Building the Kantorovich potential of four electrons on 10 sites of a body-centred cubic lattice

A finite lattice model has four electrons, at most one per site. With coordinates in units of 1/√3, the sites are A (0,1,0), B (2,1,0), C (1,0,1), D (1,2,1), E (3,2,1), F (0,1,2), G (2,1,2), H (0,3,2), J (1,0,3), K (1,2,3). The Coulomb pair energy 60/r is rounded to w = 60, 52, 37, 31, 30 at squared distances r² = 1, 4/3, 8/3, 11/3, 4. The mean occupations are ρ = A 0.2, B 0.6, C 0.5, D 0.3, E 0.6, F 0.1, G 0.6, H 0.6, J 0.3, K 0.2. A plan is a mixture of configurations (lists of occupied sites) with these means, and V is the least mean repulsion of any plan. No quantum state with these occupations has less.

The pair energies are
   B  C  D  E  F  G  H  J  K
A 52 60 60 31 52 37 37 31 31
B    60 60 60 37 52 30 31 31
C       52 37 60 60 31 52 37
D          52 60 60 60 37 52
E             31 60 31 30 37
F                52 52 60 60
G                   37 60 60
H                      31 60
J                         52

Given any potential u on the sites, call a configuration's repulsion minus its sum of u its net energy. If c is the lowest of the 210 net energies, averaging gives V ≥ c + Σ u_i ρ_i. Start from u = 0. The lowest configuration is AEHJ, so V ≥ c = 31 + 37 + 31 + 31 + 30 + 31 = 191.

If every lowest configuration has at most k electrons in a set S, but ρ(S) > k, raising u on S by δ gains δ(ρ(S) − k), until a fuller configuration ties. Each step scans many sets for an S with a large gain. It lists the configurations that are lowest, then one that ties with them soonest and its present net energy.
1. S = BCDFG has ρ = 2.1 but gets none from AEHJ. ABHJ has 1 there, at 212, so δ = 21. Now u = (0, 21, 21, 21, 0, 21, 21, 0, 0, 0), c = 191, V ≥ 235.1.
2. S = DEGK has ρ = 1.7 but gets at most 1 from ABHJ, AEHJ, CEHJ. CDEK has 3 there, at 267 − 21 − 21 = 225, so δ = 34/2 = 17. Now u = (0, 21, 21, 38, 17, 21, 38, 0, 0, 17), c = 174, V ≥ 247.
3. S = BCG has ρ = 1.7 but gets at most 1 from AEHJ, CDEK, CEHJ. BFGH has 2 there, at 260 − 21 − 21 − 38 = 180, so δ = 6. Now u = (0, 27, 27, 38, 17, 21, 44, 0, 0, 17), c = 168, V ≥ 251.2.
4. S = ABCDEFGJ has ρ = 3.2 but gets 3 from BFGH, CDEK, CEGH, CEHJ. CDEJ has 4 there, at 260 − 27 − 38 − 17 = 178, so δ = 10. Now u = (10, 37, 37, 48, 27, 31, 54, 0, 10, 17), c = 138, V ≥ 253.2.
5. S = ABC has ρ = 1.3 but gets 1 from BFGH, CDEJ, CDEK, CEGH, CEHJ. ACEK has 2 there, at 233 − 10 − 37 − 27 − 17 = 142, so δ = 4. Now u = (14, 41, 41, 48, 27, 31, 54, 0, 10, 17), c = 134, V ≥ 254.4.
6. S = ABDEG has ρ = 2.3 but gets at most 2 from ACEK, BCGH, BFGH, CDEJ, CDEK, CEGH, CEHJ. ABGH has 3 there, at 245 − 14 − 41 − 54 = 136, so δ = 2. Now u = (16, 43, 41, 50, 29, 31, 56, 0, 10, 17), c = 130, V ≥ 255.
7. S = BDEG has ρ = 2.1 but gets at most 2 from ABGH, ACEK, BCGH, BFGH, CDEJ, CDEK, CEGH. BEFG has 3 there, at 292 − 43 − 29 − 31 − 56 = 133, so δ = 3. Now u = (16, 46, 41, 53, 32, 31, 59, 0, 10, 17), c = 124, V ≥ 255.3.
8. S = BDEGHJK has ρ = 3.2 but gets 3 from ABGH, BCGH, BEFG, BFGH, CDEJ, CDEK, CEGH. BEHJ has 4 there, at 213 − 46 − 32 − 10 = 125, so δ = 1. Now u = (16, 47, 41, 54, 33, 31, 60, 1, 11, 18), c = 121, V ≥ 255.5.
9. S = GJK has ρ = 1.1 but gets 1 from ABGH, BCGH, BEFG, BEHJ, BFGH, CDEJ, CDEK, CEGH. ABGK has 2 there, at 263 − 16 − 47 − 60 − 18 = 122, so δ = 1. Now u = (16, 47, 41, 54, 33, 31, 61, 1, 12, 19), c = 120, V ≥ 255.6.

The lowest configurations can now be mixed into ρ, and such a plan attains the bound:
probability | configuration | repulsion | sum of u
0.2 | ABGH | 52 + 37 + 37 + 52 + 30 + 37 = 245 | 125
0.2 | CDEK | 52 + 37 + 37 + 52 + 52 + 37 = 267 | 147
0.1 | BCGH | 60 + 52 + 30 + 60 + 31 + 37 = 270 | 150
0.1 | BEFG | 60 + 37 + 52 + 31 + 60 + 52 = 292 | 172
0.1 | BEHJ | 60 + 30 + 31 + 31 + 30 + 31 = 213 | 93
0.1 | BGHJ | 52 + 30 + 31 + 37 + 60 + 31 = 241 | 121
0.1 | CDEJ | 52 + 37 + 52 + 52 + 37 + 30 = 260 | 140
0.1 | CEGH | 37 + 60 + 31 + 60 + 31 + 37 = 256 | 136
Hence V = 0.2·245 + 0.2·267 + 0.1·270 + 0.1·292 + 0.1·213 + 0.1·241 + 0.1·260 + 0.1·256 = 255.6, which is 69.25 below the mean field, Σ_{i<j} w_ij ρ_i ρ_j = 324.85. Relative to that 69.25, the gap was 93% initially, 12% after step 2, 1.7% after step 5, 0.43% after step 7 and 0.14% after step 8.

Other starting points would have given:
trial potential | u, rounded | lowest | V ≥ | gap
the Hartree potential Σ_{j≠i} w_ij ρ_j | 163, 163, 169, 205, 150, 192, 180, 126, 151, 175 | AEFK | 211.5 | 64%
the Fermi–Amaldi potential, 3/4 of Σ_{j≠i} w_ij ρ_j | 122, 122, 127, 154, 113, 144, 135, 95, 113, 131 | AEFK | 219.6 | 52%
the potential of ρ less the one unit of charge nearest the site (its own first) | 115, 139, 139, 163, 126, 138, 156, 102, 109, 127 | CDEK | 239.1 | 24%